Temple and Schur bounds for Cu₅ as a centred tetrahedron

All 5 sites are Cu²⁺ (s = 1/2). H = Σ J Sᵢ·Sⱼ over 10 bonds (model values, cm⁻¹):
J = 44 on 3–4
J = 40 on 1–3
J = 36 on 2–3
J = 25 on 2–5
J = 20 on 1–5, 4–5
J = −20 on 3–5
J = 10 on 1–2, 1–4, 2–4
Bound E(S), the lowest energy of total spin S, and find the ground state's spin.

Bounds are rounded outwards (lower ones down, upper ones up), and the squared elements w and the terms of Schur's sum are rounded up. Errors and differences come from the printed numbers.

With S(…) summing spins, H is H₀ = 10 S₁·S₄ + 10 S(1,4)·S₂ + 40 S(1,2,4)·S₃ + 20 S(1,2,3,4)·S₅ plus V = −4 S₂·S₃ + 5 S₂·S₅ + 4 S₃·S₄ − 40 S₃·S₅. If S(1,4), S(1,2,4) and S(1,2,3,4) have spins a, b and c, H₀ has Kambe's levels ε = −15 b(b+1) + 10 c(c+1) + 10 S(S+1) − 33.75. Piece by piece,
  −4 S₂·S₃ ≥ −4×(1/2)×(1/2) = −1
  5 S₂·S₅ ≥ −5×(1/2)×(1/2 + 1) = −3.75
  4 S₃·S₄ ≥ −4×(1/2)×(1/2 + 1) = −3
  −40 S₃·S₅ ≥ −40×(1/2)×(1/2) = −10
So V ≥ −1 − 3.75 − 3 − 10 = −17.75.

By Weyl, a sector's nth level is at least its nth ε − 17.75; ρ is this bound for n = 2. Its first Kambe state has ⟨H⟩ = η ≥ E, where each bond of V adds J × projection factors × the dot product of the groups it joins. V's squared elements w to other states follow from 6j symbols, and only nonzero ones are listed. Temple gives E ≥ η − Σw/(ρ − η) if η < ρ. The Schur complement gives E ≥ L if L < ρ and Σ w/(ε − 17.75 − L) ≤ η − L.

S = 1/2, 5 multiplets: (a, b, c) = (1, 3/2, 1) at ε = −62.5, (0, 1/2, 0) at −37.5, (1, 1/2, 0) at −37.5, (0, 1/2, 1) at −17.5, …
  η = −62.5 − 4×(1/3)×(−5/4) + 5×(5/12)×(−1) + 4×(1/3)×(−5/4) − 40×(−1/4)×(−1) = −895/12, between −74.5834 and −74.5833, and ρ = −55.25.
  To (1, 1/2, 0) at −37.5: w = 5²×1/6 < 4.167
  To (0, 1/2, 1) at −17.5: w = 4²×1/6 < 2.667
  To (1, 1/2, 1) at −17.5: w = (−2×4 − 5 − 4)²×1/18 < 16.06
  Temple: E ≥ −74.5834 − 22.894/19.3333 ≥ −75.768.
  Schur: L = −75.26 works, as 4.167/20.01 + 2.667/40.01 + 16.06/40.01 ≤ 0.2083 + 0.0667 + 0.4014 = 0.6764 ≤ 0.6766.

S = 3/2, 4 multiplets: (a, b, c) = (1, 3/2, 1) at ε = −32.5, (1, 3/2, 2) at 7.5, (0, 1/2, 1) at 12.5, (1, 1/2, 1) at 12.5.
  η = −32.5 − 4×(1/3)×(−5/4) + 5×(5/12)×(1/2) + 4×(1/3)×(−5/4) − 40×(−1/4)×(1/2) = −635/24, between −26.458334 and −26.458333, and ρ = −10.25.
  To (1, 3/2, 2) at 7.5: w = (5 + 3×40)²×5/192 < 406.902
  To (0, 1/2, 1) at 12.5: w = 4²×1/6 < 2.66667
  To (1, 1/2, 1) at 12.5: w = (−4×4 + 5 − 2×4)²×1/72 < 5.01389
  Temple: E ≥ −26.458334 − 414.58256/16.208333 ≥ −52.037, worse than Weyl's −50.25.
  Schur: L = −40.244 works, as 406.902/29.994 + 2.66667/34.994 + 5.01389/34.994 ≤ 13.566114 + 0.076204 + 0.143279 = 13.785597 ≤ 13.785666.

Diagonalization certifies −74.8772 ≤ E(1/2) ≤ −74.8771. Errors from that upper end, relative to η − E ≈ −74.5833 + 74.8771 = 0.2938, with Schur and Ritz keeping the lowest Kambe states exactly:
  Weyl: ≥ −80.25 (1829%)
  Temple: ≥ −75.768 (303%)
  1 state: ≥ −75.26 (130%), ≤ −74.5833 (100%)
  3 states: ≥ −75.081 (69%), ≤ −74.705 (59%)
Second-order perturbation theory, −74.5833 − 4.167/25 − 2.667/45 − 16.06/45 ≈ −75.166, is too low by 98.3% of η − E.

For other spins Weyl gives E(5/2) ≥ 39.75 from (1, 3/2, 2). So S = 1/2 is lowest, by between −40.244 + 74.8771 = 34.6331 and −26.458333 + 74.8772 = 48.418867 cm⁻¹.